When do the charges 4 and −5 bind the state (2,0,0)?

An electron in ℝ³ has H = −½Δ − 4/r_A + 5/r_B in atomic units, with A and B fixed R apart. In ξ = (r_A+r_B)/R and η = (r_B−r_A)/R, that state has axial angular momentum m = 0, 2 nodes in ξ and no node in η. We enclose the critical distance R* beyond which its energy E is negative.

Bounds are rounded outwards (lower ones down, upper ones up). Gaps and percentages come from the printed bounds, and the last table's shares are rounded down.

Far apart it is A's n = 3 parabolic state with n₁ = 2 and n₂ = 0, and E ≈ −8/9 + 5/R − 45/(4R²), whose first two terms cancel at R = 5.625. By scaling, a level once bound stays so as R grows. At zero energy, 2r_Ar_B·H splits into X = −∂(ξ²−1)∂ + Rξ and Y = −∂(1−η²)∂ − 9Rη. The state is bound exactly when X's third eigenvalue α and Y's lowest β have α + β < 0.
Put κ² = 2R and x = κ(ξ−1). Expand in Laguerre functions, f = e^(−x/2) Σ cₖLₖ(x). X is the diagonal κ(2k+1) + κ²/2 + ¼, plus D†D with D = x d/dx + ½. D†D is a sum of squares, Σ ¼[k·cₖ₋₁ − (k+1)cₖ₊₁]². On series Σ (2l+1)uₗPₗ(η) of Legendre polynomials, Y has the form Σ [(2l+1)(l²+l−9R)uₗ² + 9R(l+1)(uₗ−uₗ₊₁)²]. Dropping squares lowers every eigenvalue, setting coefficients to zero raises it, and the negative pivots of Gaussian elimination count a form's negative eigenvalues. Forms are shown rounded, but their pivots come from the exact ones.

Take κ = 2.1, so R = 2.205, and drop the squares that reach k ≥ 6 or l ≥ 4. X − 15 leaves a tail ≥ 14.7 and
−10.45c₀² − 6.245c₁² − 2.045c₂² + 2.155c₃² + 6.355c₄² + 10.56c₅² + 0.25c₁² + 0.25(c₀ − 2c₂)² + 0.25(2c₁ − 3c₃)² + 0.25(3c₂ − 4c₄)² + 0.25(4c₃ − 5c₅)²,
with the pivots −10.2 (c₀), −5.00 (c₁), 1.23 (c₂), 8.86 (c₃), 3.04 (c₄), 14.0 (c₅), so α ≥ 15. Y + 15 leaves a tail ≥ 15.1 and this matrix:
l | diagonal | to l+1 | pivot
0 | 15 | −19.85 | 15.0
1 | 51 | −39.69 | 24.7
2 | 105 | −59.54 | 41.3
3 | 109.6 | – | 23.9
With no negative pivot, β ≥ −15, so R* ≥ 2.205.

Take κ = 2.4, so R = 2.88, and zero the coefficients with k ≥ 6 or l ≥ 4. X − 18 leaves the form
−12.47c₀² − 7.67c₁² − 2.87c₂² + 1.93c₃² + 6.73c₄² + 11.53c₅² + 0.25c₁² + 0.25(c₀ − 2c₂)² + 0.25(2c₁ − 3c₃)² + 0.25(3c₂ − 4c₄)² + 0.25(4c₃ − 5c₅)² + 0.25(5c₄)² + 0.25(6c₅)²,
with the pivots −12.2 (c₀), −6.42 (c₁), 0.400 (c₂), 8.53 (c₃), −5.49 (c₄), 23.8 (c₅), so α < 18. Y + 18 leaves this matrix:
l | diagonal | to l+1 | pivot
0 | 18 | −25.92 | 18.0
1 | 60 | −51.84 | 22.7
2 | 120 | −77.76 | 1.48
3 | 210 | – | −3866
With one negative pivot, β < −18, so R* < 2.88.

With R tuned, longer cuts close in on R*:
Laguerre terms | Legendre terms | R* ≥ | R* < | gap/R* | time
4 | 2 | 1.38 | 4.75 | 131% | 10 ms
6 | 4 | 2.36 | 2.62 | 10% | 20 ms
9 | 6 | 2.5651 | 2.5674 | 0.090% | 30 ms
13 | 8 | 2.566940 | 2.566954 | 0.00055% | 40 ms
19 | 8 | 2.5669493 | 2.5669509 | 6.2×10⁻⁵% | 50 ms
The estimate 5.625 was 119% too large.

Past 2.57, separation at E < 0 encloses the energy:
R | E | share of −8/9, at least | large-R series
2.8 | [−0.0232, −0.0231] | 2.5% | −0.538
3.3 | [−0.0750, −0.0749] | 8.4% | −0.407
4.1 | [−0.155, −0.154] | 17% | −0.339
5.1 | [−0.240, −0.239] | 26% | −0.341
7.7 | [−0.397, −0.396] | 44% | −0.429
13 | [−0.564, −0.563] | 63% | −0.571